Four electrons in a box with two barriers, in one dimension

Four electrons (ħ = m = 1) move in the continuum between hard walls at x = ±8, in the potential v(x) = χ[−3, −2] + 2χ[2.25, 2.75], where χ is 1 on its interval and 0 elsewhere. They have the softened Coulomb repulsion w(r) = 0.5/√(r² + 0.0625). E is the lowest singlet, and E′ the lowest triplet.

Bounds, including those on w, one-electron levels and Onsager's cost, are rounded outwards (lower ones down, upper ones up). Gaps come from the printed numbers.

The lowest one-electron levels are:
orbital | free wavenumber | energy to first order in v | certified at least
1 | (1/16)π | 0.019 + 0.194 | 0.123
2 | (1/8)π | 0.077 + 0.172 | 0.145
3 | (3/16)π | 0.173 + 0.007 | 0.181
4 | (1/4)π | 0.308 + 0.208 | 0.507
5 | (5/16)π | 0.482 + 0.147 | 0.587
6 | (3/8)π | 0.694 + 0.025 | 0.723
Dropping w gives E ≥ 2 × 0.123 + 2 × 0.145 = 0.536, and w ≥ w(16) ≥ 0.031 for each of six pairs raises that to 0.722.

Onsager: w is positive definite, so the four electrons with countercharges 0.4, 0.4, 0.4 and 0.4 at −5.75, −1.5, 2.25 and 5.75 have energy ≥ 0, self-terms included. In place of their repulsion, v gains 0.4w(|x + 5.75|) + 0.4w(|x + 1.5|) + 0.4w(|x − 2.25|) + 0.4w(|x − 5.75|), at a cost of ½(4 + 0.4² + 0.4² + 0.4² + 0.4²)w(0) + 0.16w(3.5) + 0.16w(3.75) + 0.16w(4.25) + 0.16w(7.25) + 0.16w(8) + 0.16w(11.5) ≤ 4.731. The new levels give E ≥ 2 × 0.510 + 2 × 0.538 − 4.731 = −2.635, worse than dropping w.

A preliminary trial state gives E ≤ 1.54. Bazley's inequality w ≥ P[P(w + c)⁻¹P]⁻¹P − c holds for any projection P and shift c > 0. If P keeps the orbital products with energy under the cutoff 1.54 + 6c, all others stay at or above 1.54, and a finite matrix gives the bound. Projected singly, the pairs in the orbitals (1,1,2,2), even or odd under exchange, would trade means for harmonic means:
pair | number | ⟨w⟩ | 1/⟨1/(w + 0.1)⟩ − 0.1
(1,1) even | 1 | 0.297 | 0.147
(1,2) odd | 3 | 0.244 − 0.169 ≈ 0.075 | 0.069
(1,2) even | 1 | 0.244 + 0.169 ≈ 0.413 | 0.208
(2,2) even | 1 | 0.357 | 0.136
First order is about 0.536 + 0.297 + 3 × 0.075 + 0.413 + 0.357 ≈ 1.828. The cutoff 2.14 keeps 141 singlets and gives 1.468. The best trial state's main configurations in the first eight orbitals have these uncertified weights.
orbitals | energy | in that matrix's lowest state | in the best trial state
(1,1,2,2) | 2 × 0.123 + 2 × 0.145 = 0.536 | 0.6717 | 0.6063
(2,2,3,3) | 2 × 0.145 + 2 × 0.181 = 0.652 | 0.1384 | 0.1247
(1,1,3,3) | 2 × 0.123 + 2 × 0.181 = 0.608 | 0.0555 | 0.0614
(1,2,2,3) | 0.123 + 2 × 0.145 + 0.181 = 0.594 | 0.0330 | 0.0393
(1,1,2,6) | 2 × 0.123 + 0.145 + 0.723 = 1.114 | 0.0142 | 0.0200
(1,2,3,4) | 0.123 + 0.145 + 0.181 + 0.507 = 0.956 | 0.0145 | 0.0185
(1,2,4,5) | 0.123 + 0.145 + 0.507 + 0.587 = 1.362 | 0.0096 | 0.0165
all others | – | 0.0631 | 0.1133

Rayleigh–Ritz gives upper bounds, and gaps are relative to w's effect, 0.982.
c | cutoff | states | lower | upper | gap | time
0.1 | 2.14 | 141 | 1.468 | 1.530 | 6.3% | 50 ms
0.3 | 3.34 | 435 | 1.493 | 1.522 | 3.0% | 0.13 s
0.7 | 5.74 | 1537 | 1.506 | 1.518 | 1.2% | 1.4 s
At the fixed cutoff 3.34, c = 0.015 gives 1.480, c = 0.15 gives 1.487, c = 0.3 gives 1.493 and c = 0.33 gives only the omitted states' 3.34 − 6 × 0.33 = 1.36. Altogether 1.506 ≤ E ≤ 1.518.

The same method encloses the other states.
state | bound without w | main orbitals and weight | lower | upper | minus E
lowest triplet | 0.572 | (1,1,2,3), 80% | 1.512 | 1.532 | [−0.006, 0.026]
lowest quintet | 0.956 | (1,2,3,4), 96% | 1.6562 | 1.6574 | [0.1382, 0.1514]

Other repulsions give:
w | E | E′ − E (≥ 0 by Lieb–Mattis)
0.05/√(r² + 0.0625) | [0.6581, 0.6601] | [0.0224, 0.0260]
0.125/√(r² + 0.0625) | [0.8189, 0.8258] | [0.0042, 0.0251]
0.25/√(r² + 0.0625) | [1.052, 1.080] | [0, 0.041]
0.75/√(r² + 0.0625) | [1.887, 1.910] | [0, 0.037]